A sum of squares for an Anderson impurity model on a square

The operator cᵢσ removes an electron of spin σ, with nᵢσ = c†ᵢσcᵢσ and nᵢ = nᵢ↑ + nᵢ↓. Summing over both spins, over all sites and over the bonds 1–2, 1–4, 2–3, 3–4, H = −Σ t(c†ᵢσcⱼσ + h.c.) + Σ U nᵢ↑nᵢ↓ + Σ ε nᵢ. There are N particles. Enclose the lowest eigenvalue E₀ for
  t = 1 on 1–2, 3–4 and 2 elsewhere; U = 4 on site 1 and 0 elsewhere; ε = −4 on site 1 and 0 elsewhere; N = 4

Bounds are rounded outwards (lower ones down, upper ones up). Unless stated otherwise, percentages come from the rounded numbers as printed.

The aim is to write the energy as a constant plus squares A†A, whose means cannot be negative. H is unchanged by complex conjugation and ↑ ↔ ↓. Average the ground state over the group that these generate, and write ≃ between operators that then have equal means. Then H ≃ −8n₁↑ − 4c†₁↑c₂↑ − 8c†₁↑c₄↑ − 8c†₂↑c₃↑ − 4c†₃↑c₄↑ + 4n₁↑n₁↓. Take
  A₁ = c₁↑ − 2c₂↑ + 2c₃↑ − c₄↑
    A₁†A₁ = n₁↑ + 4n₂↑ + 4n₃↑ + n₄↑ − (2c†₁↑c₂↑ − 2c†₁↑c₃↑ + c†₁↑c₄↑ + 4c†₂↑c₃↑ − 2c†₂↑c₄↑ + 2c†₃↑c₄↑ + h.c.) ≃ n₁↑ + 4n₂↑ + 4n₃↑ + n₄↑ − 4c†₁↑c₂↑ + 4c†₁↑c₃↑ − 2c†₁↑c₄↑ − 8c†₂↑c₃↑ + 4c†₂↑c₄↑ − 4c†₃↑c₄↑
  A₂ = 5c†₁↑ + c†₂↑ + c†₃↑ + 3c†₄↑ − 2n₁↓c†₁↑
    A₂†A₂ = 36 − 25n₁↑ − 16n₁↓ − n₂↑ − n₃↑ − 9n₄↑ + 16n₁↑n₁↓ − (5c†₁↑c₂↑ + 5c†₁↑c₃↑ + 15c†₁↑c₄↑ + c†₂↑c₃↑ + 3c†₂↑c₄↑ + 3c†₃↑c₄↑ − 2n₁↓c†₁↑c₂↑ − 2n₁↓c†₁↑c₃↑ − 6n₁↓c†₁↑c₄↑ + h.c.) ≃ 36 − 41n₁↑ − n₂↑ − n₃↑ − 9n₄↑ − 10c†₁↑c₂↑ − 10c†₁↑c₃↑ − 30c†₁↑c₄↑ − 2c†₂↑c₃↑ − 6c†₂↑c₄↑ − 6c†₃↑c₄↑ + 16n₁↑n₁↓ + 4n₁↑c†₁↓c₂↓ + 4n₁↑c†₁↓c₃↓ + 12n₁↑c†₁↓c₄↓
  A₃ = 4c†₂↑ + 4c†₃↑ + c†₄↑ + n₁↓c†₁↑
    A₃†A₃ = 33 + n₁↓ − 16n₂↑ − 16n₃↑ − n₄↑ − n₁↑n₁↓ − (16c†₂↑c₃↑ + 4c†₂↑c₄↑ + 4c†₃↑c₄↑ + 4n₁↓c†₁↑c₂↑ + 4n₁↓c†₁↑c₃↑ + n₁↓c†₁↑c₄↑ + h.c.) ≃ 33 + n₁↑ − 16n₂↑ − 16n₃↑ − n₄↑ − 32c†₂↑c₃↑ − 8c†₂↑c₄↑ − 8c†₃↑c₄↑ − n₁↑n₁↓ − 8n₁↑c†₁↓c₂↓ − 8n₁↑c†₁↓c₃↓ − 2n₁↑c†₁↓c₄↓
  A₄ = 1 − 8c†₁↑c₄↑ + 5n₁↑n₁↓
    A₄†A₄ = 1 + 64n₄↑ + 35n₁↑n₁↓ − 64n₁↑n₄↑ − (8c†₁↑c₄↑ + 40n₁↓c†₁↑c₄↑ + h.c.) ≃ 1 + 64n₄↑ − 16c†₁↑c₄↑ + 35n₁↑n₁↓ − 64n₁↑n₄↑ − 80n₁↑c†₁↓c₄↓
  (Σn − 4) ≃ −4 + 2n₁↑ + 2n₂↑ + 2n₃↑ + 2n₄↑, whose mean is 0
Let W = 20A₁†A₁ + 8A₂†A₂ + 4A₃†A₃ + A₄†A₄ − 4(Σn − 4), and compare it with the energy term by term:
operator | coefficient in W | in 40H
c†₁↑c₂↑ | 20·(−4) + 8·(−10) = −160 | −160
c†₁↑c₄↑ | 20·(−2) + 8·(−30) − 16 = −296 | −320
c†₂↑c₃↑ | 20·(−8) + 8·(−2) + 4·(−32) = −304 | −320
c†₃↑c₄↑ | 20·(−4) + 8·(−6) + 4·(−8) = −160 | −160
n₁↑n₁↓ | 8·16 + 4·(−1) + 35 = 159 | 160
n₁↑ | 20 + 8·(−41) + 4 − 4·2 = −312 | −320
c†₁↑c₃↑ | 20·4 + 8·(−10) = 0 | 0
n₂↑ | 20·4 + 8·(−1) + 4·(−16) − 4·2 = 0 | 0
c†₂↑c₄↑ | 20·4 + 8·(−6) + 4·(−8) = 0 | 0
n₃↑ | 20·4 + 8·(−1) + 4·(−16) − 4·2 = 0 | 0
n₄↑ | 20 + 8·(−9) + 4·(−1) + 64 − 4·2 = 0 | 0
n₁↑c†₁↓c₂↓ | 8·4 + 4·(−8) = 0 | 0
n₁↑c†₁↓c₃↓ | 8·4 + 4·(−8) = 0 | 0
n₁↑c†₁↓c₄↓ | 8·12 + 4·(−2) − 80 = 8 | 0
n₁↑n₄↑ | −64 | 0
1 | 8·36 + 4·33 + 1 − 4·(−4) = 437 | 0
So 40H ≃ W − 437 − 8n₁↑ − 24c†₁↑c₄↑ − 16c†₂↑c₃↑ + n₁↑n₁↓ + 64n₁↑n₄↑ − 8n₁↑c†₁↓c₄↓. As ⟨W⟩ ≥ 0 and products of n's have means in [0, 1] and the other terms in [−½, ½], E₀ ≥ (−437 − 8 − 12 − 8 − 4)/40 = −11.725.

For an upper bound, take the product (unnormalized; a ket lists its sites' occupations 0, ↑, ↓ or 2, and its own creation operators stand in the order of those sites, ↑ before ↓):
  5|20⟩ + 4|↑↓⟩ − 4|↓↑⟩ + 2|02⟩ on sites 1 and 4, with ⟨c†₁↑c₄↑⟩ = ⟨c†₁↓c₄↓⟩ = 28/61, ⟨n₁↑n₁↓⟩ = 25/61, ⟨n₁↑⟩ = ⟨n₁↓⟩ = 41/61
  |20⟩ + |↑↓⟩ − |↓↑⟩ + |02⟩ on sites 2 and 3, with ⟨c†₂↑c₃↑⟩ = ⟨c†₂↓c₃↓⟩ = 1/2
The blocks are created one after another. Between two of them, hopping has mean 0, and densities are independent. This gives −8·(28/61) − 8·(1/2) = −468/61 from the hopping, 4·(25/61) = 100/61 from the interaction and −8·(41/61) = −328/61 from the site terms. So ⟨H⟩ = −696/61 ≤ −11.4098.

Hence −11.725 ≤ E₀ ≤ −11.4098, a gap of 4.1% of the energy that the trial state gains by hopping (7.672). Numerically (uncertified) E₀ ≈ −11.4519, so the lower bound has 87% of the slack. Of the unrounded lower bound's slack in the ground state, in shares rounded to add up, the squares in turn hold 6%, 9%, 3%, 29%, and the leftover terms 53%.